Uncertainty principles compared for a quadratic-plus-sextic potential in three dimensions

(a) A particle in three dimensions has H = −∇² + V with V = r⁶/4 + r² (ħ²/2m = 1). E₀ is its lowest energy. Find which inequalities for the kinetic energy T bound E₀, and how well.
(b) As in (a), with V = r⁶ + r².

Bounds are rounded outwards (lower ones down, upper ones up). Gaps and percentages come from the rounded numbers as printed.

(a) The ground state has no node, so work among radial states. Here ∇²ψ = ψ″ + 2ψ′/r, with weight r².

The radial field r^q has divergence (q + 2)r^(q − 1), so Cauchy–Schwarz gives 4T⟨r^(2q)⟩ ≥ (q + 2)²⟨r^(q − 1)⟩². The power means ⟨r^k⟩^(1/k) grow with k.

Hardy, q = −1. T ≥ (1/4)⟨1/r²⟩, so H ≥ U = r⁶/4 + r² + 1/(4r²), and
  r²(U − 1) = r⁸/4 + r⁴ − r² + 1/4 = (r² − 1/2)² + r⁸/4 ≥ 0
gives E₀ ≥ 1.

Coulomb, q = 0. With s = 1/⟨1/r⟩, T ≥ 1/s², while ⟨r⁶⟩ ≥ s⁶ and ⟨r²⟩ ≥ s². So ⟨H⟩ ≥ F = s⁶/4 + s² + 1/s², and
  s²(F − 17/8) = s⁸/4 + s⁴ − 17s²/8 + 1 = s²(s² − 1)²(s²/4 + 1/2) + (7/4)(s² − 3/4)² + 1/64 ≥ 0
gives E₀ ≥ 17/8 = 2.125.

Heisenberg, q = 1. With s = √⟨r²⟩, T ≥ 9/(4s²), while ⟨r⁶⟩ ≥ s⁶ and ⟨r²⟩ = s². So ⟨H⟩ ≥ F = s⁶/4 + s² + 9/(4s²), and
  s²(F − 52/15) = s⁸/4 + s⁴ − 52s²/15 + 9/4 = (s² − 1)²(s⁴/4 + s²/2 + 7/60) + (49/30)(s² − 8/7)² ≥ 0
gives E₀ ≥ 52/15 > 3.466.

Upper bound. The mean energy of any trial state is at least E₀. The state ψ = e^(−ar²/2) has ⟨rⁿ⁺²⟩/⟨rⁿ⟩ = (n + 3)/(2a), and kinetic energy 3a/2. So ⟨H⟩ = 3a/2 + 105/(32a³) + 3/(2a), which has a minimum near a = 1.76, and a = 5/3 gives E₀ ≤ 5/2 + 567/800 + 9/10 = 3287/800 < 4.109.

A more flexible state does better. Take ψ = (1 + 5r²/6)φ with φ = e^(−5r²/4), so that ψ′/φ = −25r³/12 − 5r/6. Averaging over the normalized φ², ⟨rⁿ⁺²⟩/⟨rⁿ⟩ = (n + 3)/5, so ⟨r²⟩ = 3/5, ⟨r⁴⟩ = 3/5, ⟨r⁶⟩ = 21/25, ⟨r⁸⟩ = 189/125 and ⟨r¹⁰⟩ = 2079/625. Then
  norm = ⟨25r⁴/36 + 5r²/3 + 1⟩ = 5/12 + 1 + 1 = 29/12
  kinetic = ⟨625r⁶/144 + 125r⁴/36 + 25r²/36⟩ = 175/48 + 25/12 + 5/12 = 295/48
  potential = ⟨25r¹⁰/144 + 5r⁸/12 + 17r⁶/18 + 5r⁴/3 + r²⟩ = 231/400 + 63/100 + 119/150 + 1 + 3/5 = 4321/1200
and E₀ ≤ (295/48 + 4321/1200)/(29/12) = 2924/725 < 4.034.

So 3.466 ≤ E₀ ≤ 4.034, a gap of 14% of the zero-point energy. Numerically (uncertified) E₀ ≈ 4.0199. On the same scale the lower bounds 1.000, 2.125 and 3.466 miss it by 75%, 47% and 14%, and the upper bounds 4.109 and 4.034 by 2.2% and 0.35%.

(b) Hardy, q = −1. T ≥ (1/4)⟨1/r²⟩, so H ≥ U = r⁶ + r² + 1/(4r²), and
  r²(U − 27/25) = r⁸ + r⁴ − 27r²/25 + 1/4 = (r² − 2/5)²(r⁴ + 4r²/5 + 36/25) + (1/25)(r² − 7/10)² ≥ 0
gives E₀ ≥ 27/25 = 1.08.

Coulomb, q = 0. With s = 1/⟨1/r⟩, T ≥ 1/s², while ⟨r⁶⟩ ≥ s⁶ and ⟨r²⟩ ≥ s². So ⟨H⟩ ≥ F = s⁶ + s² + 1/s², and
  s²(F − 22/9) = s⁸ + s⁴ − 22s²/9 + 1 = (s² − 2/3)²(s⁴ + 4s²/3 + 20/9) + (1/9)(s² − 1/3)² ≥ 0
gives E₀ ≥ 22/9 > 2.444.

Heisenberg, q = 1. With s = √⟨r²⟩, T ≥ 9/(4s²), while ⟨r⁶⟩ ≥ s⁶ and ⟨r²⟩ = s². So ⟨H⟩ ≥ F = s⁶ + s² + 9/(4s²), and
  s²(F − 65/16) = s⁸ + s⁴ − 65s²/16 + 9/4 = (s² − 3/4)²(s⁴ + 3s²/2 + 17/48) + (7/3)(s² − 15/16)² ≥ 0
gives E₀ ≥ 65/16 > 4.062.

Upper bound. The state ψ = e^(−ar²/2) has ⟨rⁿ⁺²⟩/⟨rⁿ⟩ = (n + 3)/(2a), and kinetic energy 3a/2. So ⟨H⟩ = 3a/2 + 105/(8a³) + 3/(2a), which has a minimum near a = 2.38, and a = 5/2 gives E₀ ≤ 15/4 + 21/25 + 3/5 = 519/100 = 5.19.

A more flexible state does better. Take ψ = (1 + 7r²/6)φ with φ = e^(−7r²/4), so that ψ′/φ = −49r³/12 − 7r/6. Averaging over the normalized φ², ⟨rⁿ⁺²⟩/⟨rⁿ⟩ = (n + 3)/7, so ⟨r²⟩ = 3/7, ⟨r⁴⟩ = 15/49, ⟨r⁶⟩ = 15/49, ⟨r⁸⟩ = 135/343 and ⟨r¹⁰⟩ = 1485/2401. Then
  norm = ⟨49r⁴/36 + 7r²/3 + 1⟩ = 5/12 + 1 + 1 = 29/12
  kinetic = ⟨2401r⁶/144 + 343r⁴/36 + 49r²/36⟩ = 245/48 + 35/12 + 7/12 = 413/48
  potential = ⟨49r¹⁰/36 + 7r⁸/3 + 85r⁶/36 + 7r⁴/3 + r²⟩ = 165/196 + 45/49 + 425/588 + 5/7 + 3/7 = 533/147
and E₀ ≤ (413/48 + 533/147)/(29/12) = 28765/5684 < 5.061.

So 4.062 ≤ E₀ ≤ 5.061, a gap of 20% of the zero-point energy. Numerically (uncertified) E₀ ≈ 5.0334. On the same scale the lower bounds 1.080, 2.444 and 4.062 miss it by 79%, 51% and 19%, and the upper bounds 5.190 and 5.061 by 3.1% and 0.55%.